The saturation field of the spin-(1, ½) Ising–Heisenberg bond-alternating chain

Each cell n ∈ ℤ has spins aₙ and bₙ of lengths 1 and ½ (ħ = 1), and

H = H₀ − h Sᶻ_total, with H₀ = Σₙ [aᶻₙbᶻₙ + 0.5 bₙ·aₙ₊₁].

Bracket h_sat, the least h at which the polarized state is a ground state.

Upper bounds are rounded up.

The polarized state has ⟨H₀⟩ = 1/2 + 0.5 × 1/2 = 0.75 per cell. A magnon (one spin lowered by a step) of momentum k costs an eigenvalue of h + T, where the Hermitian matrix T has

T_aa = −0.75, T_bb = −1.5, T_ab = 0.25√2 e^(−ik).

At every k, det(h + T) = h² − 2.25h + 1. The largest root in h is the same at every k (a flat band). Below it a magnon lowers the energy, so h_sat ≥ h₁ = (9 + √17)/8 ≈ 1.640388.

For each spin let ν = s − Sᶻ and β = S⁺/√(2s). Then, summing the quadratic form over sites, H = const + β†(h + T)β + V, with

V = Σₙ [ν(aₙ)ν(bₙ) + 0.5 ν(bₙ)ν(aₙ₊₁) + (h − 0.75) ν(aₙ)(ν(aₙ) − 1)/2].

Every part is nonnegative at h₁, so h_sat = h₁ exactly.

For comparison, H is the sum of the translates of

K = aᶻ₁bᶻ₁ + (1/2) b₁·a₂ − h[(1/2) (aᶻ₁ + aᶻ₂) + bᶻ₁],

whose polarized state lies below all its states with 1, 2, 3 and 4 magnons beyond h ≈ 1.7071, 1.000, 0.898 and 0.786 respectively (no larger number needs more than the highest of these), so h_sat ≤ 1.708. Adding to K the best terms that cancel between translates gives 1.64039.

With coupling g on bₙ·aₙ₊₁, the cluster a₁…a₃ confirms each h₁ as h_sat to 0.00001:

g | h₁ | reached at
−0.5 | 0.75 | every k
0.25 | (15 + √33)/16 ≈ 1.2965 | every k
0.75 | 2 | every k
1 | (3 + √3)/2 ≈ 2.3660 | every k
1.5 | (15 + √97)/8 ≈ 3.1061 | every k
2 | (9 + √41)/4 ≈ 3.8508 | every k